Error bounds on the dipole moment μ_z of succinimide

Succinimide, C₄H₅NO₂, has the SMILES O=C1CCC(=O)N1, whose order numbers its heavy atoms. Its heavy atoms are held planar, with these (x, y, z) in Å and their images under x → −x and y → −y: O1 (0, −2.30, 1.07), C2 (0, −1.18, 0.61), C3 (0, −0.77, −0.86), N7 (0, 0, 1.36), H on C3 (0.88, −1.21, −1.35). The other hydrogens lie on the outer bisectors, with N–H = 1.01 Å. π means odd in x. Ĥ is the Coulomb Hamiltonian of 8 of its 10 valence π electrons (44 electrons in all are frozen) in 8 orbitals: π₂² π₃² π₄² π₅² of Hartree–Fock (RHF) in cc-pVDZ, and the 4 virtual π combinations closest to the STO-3G space. Its rounded integrals define a finite-basis problem, not the continuum one. Energies are in mEh, with totals counted from E(RHF) = −358.630 Eh. The Fock levels are π₂ −582, π₃ −582, π₄ −499 (27% on H), π₅ −430 (47% on N7), π₆ 209 (32% each on C2 and C5), π₇ 286 (27% each on C2 and C5), π₈ 534 (51% on H) and π₉ 705 (45% on H). Percentages are uncertified weights of orbitals on atoms (all H together) and, below, of vectors in excitations i → a of the RHF determinant (only the largest are listed).

ψ is the lowest of 900 ¹A₁ states (in C₂v), and A is the dipole moment μ_z, Σqz over all charges q, about the centre of nuclear charge (in D). Operators are projected on these states. Enclose ⟨A⟩ in ψ from the means E, a and standard deviations σ, Δ of Ĥ, A in trial states φ: configuration interaction truncated by excitation rank. A sharp floor under the second level may be used. Bounds are rounded outwards. Widths are taken from the printed bounds; other table entries, intermediate steps and diagnostics use unrounded values.

As an exception, ratios quoted in the text come from the printed numbers. Bounds on sin θ and the margin after ± are rounded up, and the worst-case cos θ down.

The one-electron matrix of A has the rounded eigenvalues −3.99, −3.22, −2.66, −1.11, 1.08, 5.79, 7.59, 8.59, and the frozen electrons add −4.61. Filling the unrounded ones from either end with 4 pairs gives A₋ = −26.6 ≤ A ≤ A₊ = 41.5. Shell by shell, RHF gives −4.606 (frozen electrons) + 2×0.306 (π₂) + 2×2.373 (π₃) + 2×2.131 (π₄) − 2×3.732 (π₅) ≈ −2.45. The determinant's Δ² = 2×2.01² (π₂ → π₇) + 2×1.69² (π₄ → π₆) + 2×0.969² (π₄ → π₉) + 2×0.690² (π₃ → π₉) + 2×0.687² (π₂ → π₈) + … ≈ 4.24², and its σ² = 225² is 8.8% π₄ π₅ → π₆ π₇, 7.9% π₅² → π₇² and 7.0% π₃ π₅ → π₆ π₇. The second ¹A₁ level (74% π₅ → π₇), rounded down, is β = 417. A verified Cholesky factorization of Ĥ − β plus a rank-one term proves that only ψ lies below it (this step needs the whole matrix, and is not timed below).

Write ψ = φ cos θ + χ sin θ, with χ ⊥ φ. Any admixture of levels above β adds to the spread of φ's energy, so (Temple, Eckart) tan θ ≤ σ/(β − E), which for CISD is 51.56/(417 + 44.5): at worst, sin θ = 0.1111 and cos θ = 0.9938. If B ⪰ 0 has mean b in φ, Cauchy–Schwarz gives ⟨B⟩ ≥ ⟨ψ|B|φ⟩²/b ≥ (b cos θ − Δ sin θ)²/b for a positive bracket (Weinhold). Here a = −2.17 and Δ = 4.030. For B = A + 26.6 the bracket is 24.43×0.9938 − 4.030×0.1111 = 23.83, so ⟨A⟩ ≥ −26.6 + 23.83²/24.43 ≈ −3.4. For B = 41.5 − A the bracket is 43.67×0.9938 − 4.030×0.1111 = 42.95, so ⟨A⟩ ≤ 41.5 − 42.95²/43.67 ≈ −0.7. Without Δ, the bound a ± (A₊ − A₋) sin θ = −2.17 ± 7.57 is 5.6 times as wide.

The same steps for each trial state, with the milliseconds taken to find it, give:
φ | dimension | ms | E | σ | a | Δ | sin θ ≤ | lower | upper
RHF | 1 | <0.1 | 0.0 | 225 | −2.45 | 4.24 | 0.475 | −11.3 | 11.0
CISD | 81 | 0.9 | −44.5 | 51.6 | −2.17 | 4.03 | 0.112 | −3.4 | −0.7
CISDT | 289 | 7 | −44.7 | 48.6 | −2.15 | 4.03 | 0.105 | −3.3 | −0.8
CISDTQ | 611 | 43 | −45.7 | 5.54 | −2.14 | 4.02 | 0.0120 | −2.24 | −2.03
CISDTQ5 | 819 | 97 | −45.7 | 4.21 | −2.14 | 4.02 | 0.00911 | −2.22 | −2.06
CISDTQ56 | 891 | 91 | −45.7 | 0.260 | −2.1378 | 4.02 | 0.000563 | −2.1424 | −2.1333

The RHF value, −2.451104, is first excluded by CISDTQ, and CISDTQ56 proves that correlation in this space raises ⟨A⟩ by 0.3087 to 0.3179 D. ⟨A⟩ is negative, as CISD is the first to prove. The width at CISDTQ56 is 2.9% of 0.313, the distance from RHF's −2.451 to the uncertified true −2.138.

Diagonalization (uncertified) gives E₀ = −45.72 and ⟨A⟩ = −2.13785, and locates the slack. For some of the trial states, the table compares the bound on sin θ that an exact E₀ would allow with the true value, and then shows what the error χ is made of and how much it changes ⟨A⟩:
φ | E − E₀ | Eckart's √((E − E₀)/(β − E₀)) | true sin θ | χ | cosine of χ and (A − a)φ | linear term, sin 2θ ⟨χ, Aφ⟩ | ⟨A⟩ − a
CISD | 1.3 | 0.053 | 0.026 | 71% quadruples | 0.17 | 0.035 | 0.037
CISDT | 1.1 | 0.048 | 0.023 | 92% quadruples | 0.070 | 0.013 | 0.015
CISDTQ | 0.0088 | 0.0044 | 0.0016 | 50% 5-fold excitations | 0.037 | 0.00048 | 0.00049
CISDTQ5 | 0.0047 | 0.0032 | 0.0011 | 98% 6-fold excitations | 0.0078 | 7.1×10⁻⁵ | 8.0×10⁻⁵
CISDTQ56 | 1.4×10⁻⁵ | 0.00018 | 5.4×10⁻⁵ | 82% 7-fold excitations | 0.0029 | 1.3×10⁻⁶ | 1.3×10⁻⁶

At CISDT, the bound on sin θ is 4.6 times the truth: it allows for an error only 463 above E₀, while the root-mean-square excitation is 2120. For CISDT, (A − a)φ is 94% singles and χ mainly quadruples, and taking the two as parallel overstates the linear term 14-fold.

With CISDTQ56's sin θ ≤ 0.000563, other observables are bounded too:
observable | range | RHF | a | Δ | lower | upper
occupation of π₆, the number of electrons in that orbital | [0, 2] | 0 | 0.04574 | 0.265 | 0.04544 | 0.04605
spatial extent, Σr² over the 8 active electrons, about the centre of nuclear charge (in a₀²) | [64, 169] | 123.373 | 121.981 | 14.3 | 121.964 | 121.998